Is there a gap in a chain of 3 species with biased exchange?

Each site of an infinite chain has the states |0⟩, |1⟩, |2⟩, and H = Σhᵢ, where hᵢ acts on 2 consecutive sites as P₁ + P₂ + P₃ + (1/2)P₄, with orthogonal projectors on
P₁: |01⟩ − 2|10⟩
P₂: |02⟩ − 2|20⟩
P₃: |12⟩ − 2|21⟩
P₄: |11⟩
Bound Δ, the infimum of the positive spectrum over all finite defects and domain walls between zero-energy states.

All bounds are rounded outwards (lower ones down, upper ones up). The percentage width comes from the printed bounds, as does the percentage after “at least”, which is rounded down.

The moves conserve the counts N(1) and N(2). Up to period 3, the repeating patterns on which no term acts are 0 and 2.

Upper bounds. H maps a finite defect in such patterns only to other shapes and positions of it, and any positive level among these is at least Δ (z is the Bloch phase per step, tried at ±1). A search of hundreds of defects for low levels gave this example:
- …000 1 000… only hops, in steps of 1. On it 5H = 5 − 2z − 2z⁻¹. At z = 1 this is 1/5.

On 3 sites, h₁+h₂ splits the strings on which it acts into connected classes:
001 010 100 (and 3 more with this spectrum): [[1,−2,0], [−2,5,−2], [0,−2,4]]/5, eigenvalues 0, 3/5, 7/5
011 101 110 (and 1 more with this spectrum): [[7,−4,0], [−4,10,−4], [0,−4,13]]/10, characteristic polynomial (x − 1)(100x² − 200x + 59), eigenvalues (10 − √41)/10, 1, (10 + √41)/10
012 021 102 120 201 210: [[2,−2,−2,0,0,0], [−2,5,0,0,−2,0], [−2,0,5,−2,0,0], [0,0,−2,5,0,−2], [0,−2,0,0,5,−2], [0,0,0,−2,−2,8]]/5, eigenvalues 0, 3/5 (×2), 7/5 (×2), 2
111: 1

A short certificate, checked exactly, is M = {h₁,h₂} + ΣᵢΣ_P aᵢ(P) g(P) Pᵢ ≥ 0, where h = Σg(P) P:
projector | g | a₁, a₂ | g − Σa
P₁ | 1 | 0.53, 0.31 | 0.16
P₂ | 1 | 0.4, 0.44 | 0.16
P₃ | 1 | 0.3, 0.54 | 0.16
P₄ | 1/2 | 0.17, 0.17 | 0.16
The anticommutators have total weight 1 at distance 1, as in H², and farther terms commute and have products ≥ 0. So the translates of M add up to at most H² − 0.16H, and Δ ≥ 0.16.

Lower bounds. Let εₘ be the least nonzero level of m consecutive terms with open ends. Terms more than 1 apart commute, so their products are ≥ 0, and ‖h‖ ≤ 1. Squaring the block and adding its translates, as Knabe did, then gives Δ ≥ (mεₘ − 1)/(m − 1). Gosset and Mozgunov's weights j(m + 1 − j) on the terms give (28/27)(ε₆ − 3/28) at m = 6. More flexibly, a semidefinite program makes Σᵢⱼhᵢhⱼ/(m − |i − j|) − γΣhᵢ/m + Y⊗1 − 1⊗Y ≥ 0 on the block, where Y acts on the excited states of m − 1 terms, within each class of strings that they connect. Over all translates Y cancels and only distant products are missing, so H² ≥ γH and Δ ≥ γ.
m | largest matrix | εₘ ≥ | in the class of | Knabe | Gosset–Mozgunov | unknowns in Y | γ | seconds
2 | 6 | 0.3596 | 011 | none | none | 4 | 0.168 | 0.03
3 | 12 | 0.2760 | 0112 | none | none | 40 | 0.173 | 0.06
4 | 30 | 0.2421 | 00112 | none | 0.0501 | 312 | 0.175 | 0.2
5 | 90 | 0.2173 | 001122 | 0.0216 | 0.0814 | 2336 | 0.175 | 4
6 | 210 | 0.2055 | 0001122 | 0.0466 | 0.102 | – | not run | 0.2

What mattered at m = 4. Each version of that inequality is limited by a worst block state (uncertified), whose products at distance 0, 1, … add up to about the best γ, in units of its energy. With Y = 0 it has 11, 39, 39, 11% of its energy on successive terms (averaged over degenerate states), whereas Y forces equal shares.
version | % of its energy in the leading parts of h | products by distance | γ
Y = 0 | P₄: 59, P₁: 19, P₃: 19, P₂: 3 | 0.7066, −0.6102, 0.0005, ≈0 | 0.0968
no products beyond distance 1 | P₄: 45, P₁: 27, P₃: 27, P₂: 1 | 0.775, −0.603 | 0.171
full | P₄: 41.0, P₁: 28.6, P₃: 28.6, P₂: 1.8 | 0.795, −0.620, 0.001, 0.0002 | 0.175

So 0.175 ≤ Δ ≤ 1/5, a width of 13% of the upper bound. The level ε₆ exceeds Δ by at least 2.7%.